Sum-rule bounds on the polarizability of AsH₂⁻

AsH₂⁻ lies in the yz plane, with z pointing from As along the bisector of its two equal bonds. It has As–H = 1.55 Å and ∠HAsH = 91°. Ĥ is the Coulomb Hamiltonian of 8 electrons (28 more are frozen) in 8 orbitals: 8a₁² 4b₂² 9a₁² 4b₁² of Hartree–Fock (RHF) in aug-cc-pVDZ, and the 4 virtual combinations spanning their coupled response to an electric field along y. Its rounded integrals define a finite-basis problem, not the continuum one. Energies are in Eh, with totals counted from E(RHF) = −2235.320 Eh. The Fock levels are 8a₁ −0.546 (71% on As), 4b₂ −0.252 (61% on H), 9a₁ −0.166 (75% on As), 4b₁ −0.045 (100% on As), v₁ 0.289, v₂ 0.309, v₃ 0.475 and v₄ 0.476. Percentages are uncertified weights of orbitals on sets of like atoms and, below, of vectors in excitations i → a of the RHF determinant (only the largest are listed).

ψ is the lowest of 480 ¹A₁ states (in C₂v). An excited state n, at ω above it, has strength s = |⟨n|Y|ψ⟩|², where Y sums the electrons' coordinates. Bound α_yy = 2Σs/ω in atomic units, from the sums m_k = Σsωᵏ, which are expectation values in ψ, and a sharp floor under ω. Bounds are rounded outwards. Widths are taken from the printed bounds; other table entries, intermediate steps and diagnostics use unrounded values.

Y takes ψ into 444 excited ¹B₂ states, as 35% 4b₂ → v₂, 32% 4b₁ → v₄ and 28% 9a₁ → v₁. The lowest (85% 9a₁ → v₁) has ω ≥ Δ = 0.259. Both ψ and Δ come from an untimed diagonalization, and are then verified. The sums are m₀ = 9.10868, m₁ = 3.27254, m₂ = 1.20051 and m₃ = 0.459812. Putting every ω at Δ gives Unsöld's α_yy ≤ 2m₀/Δ = 18.217/0.259 ≈ 70.4. The mean is a₁ = m₁/m₀ = 0.35928, so by convexity α_yy ≥ 18.217/0.35928 ≈ 50.7. With the variance b₁² = m₂/m₀ − a₁² ≈ 0.00272, the worst case is a 2×2 matrix with elements a₁, b₁ and a* that has one level at Δ. That needs a* = 0.259 + 0.00272/(0.35928 − 0.259) ≈ 0.2861, so α_yy ≤ 18.217/(0.35928 − 0.00272/0.2861) ≈ 52.1. From m₃ the true element is a₂ ≈ 0.7913, and 18.217/(0.35928 − 0.00272/0.7913) ≈ 51.19 is a lower bound again. In general the sums through m_2k fix k Lanczos steps, and α_yy = 2m₀/(a₁ − b₁²/(a₂ − b₂²/…)). As the derivatives of 1/ω alternate in sign, this is too low when cut off after a_k (Gauss), and too high when closed by the a* that puts a pole at Δ (Radau):
k | a_k | b_k | a* | α_yy ≥ | ≤ | width/middle
1 | 0.3593 | 0.05214 | 0.2861 | 50.7 | 52.1 | 2.7%
2 | 0.7913 | 0.4306 | 0.6260 | 51.19 | 51.50 | 0.60%
3 | 1.181 | 0.6176 | 0.9468 | 51.318 | 51.410 | 0.18%
4 | 1.292 | 0.5961 | 1.289 | 51.373 | 51.400 | 0.053%
5 | 1.761 | 0.6471 | 1.146 | 51.3902 | 51.3964 | 0.012%

The 5 steps take 2 ms. At k = 2, Gauss puts the rounded strengths 8.981 at 0.353 and 0.127 at 0.797, and Radau 0.931 at 0.259, 8.155 at 0.368 and 0.024 at 1.149. The uncertified spectrum's main lines are 0.557 at 0.260 (85% 9a₁ → v₁), 1.45 at 0.354 (73% 4b₁² → v₁ v₂) and 6.54 at 0.360 (47% 4b₁ → v₄). Radau's pole at Δ gives 14% of its bound, and the real level 8.3% of α_yy. The upper side has 33% of the unrounded slack. The oscillator strengths sum to 2m₁ = 6.55, against 8 active electrons.

For comparison, coupled Hartree–Fock with all electrons and all of aug-cc-pVDZ gives α_yy = 50.5 (uncertified). At a frequency ν < 0.259, 2/ω becomes 1/(ω − ν) + 1/(ω + ν). At k = 5, the ν² coefficient of α_yy lies in [423.2, 424.5], and α_yy(ν) in:
ν | k = 1 | k = 2 | k = 5
0.078 | [53.2, 55.2] | [53.80, 54.29] | [54.109, 54.126]
0.16 | [63.2, 69.1] | [64.3, 66.3] | [65.38, 65.55]
0.23 | [85.9, 128.3] | [88.7, 106.6] | [95.1, 99.8]

Changing ∠HAsH from 91°, with new orbitals:
∠HAsH | Δ | m₀ | a₁ | b₁ | α_yy at k = 1 | at k = 5
120° | 0.228 | 9.776 | 0.3531 | 0.0669 | [55.3, 58.2] | [57.245, 57.261]
140° | 0.192 | 10.23 | 0.3375 | 0.0844 | [60.6, 66.5] | [65.074, 65.107]

So α_yy rises at each step from 91° to 140°.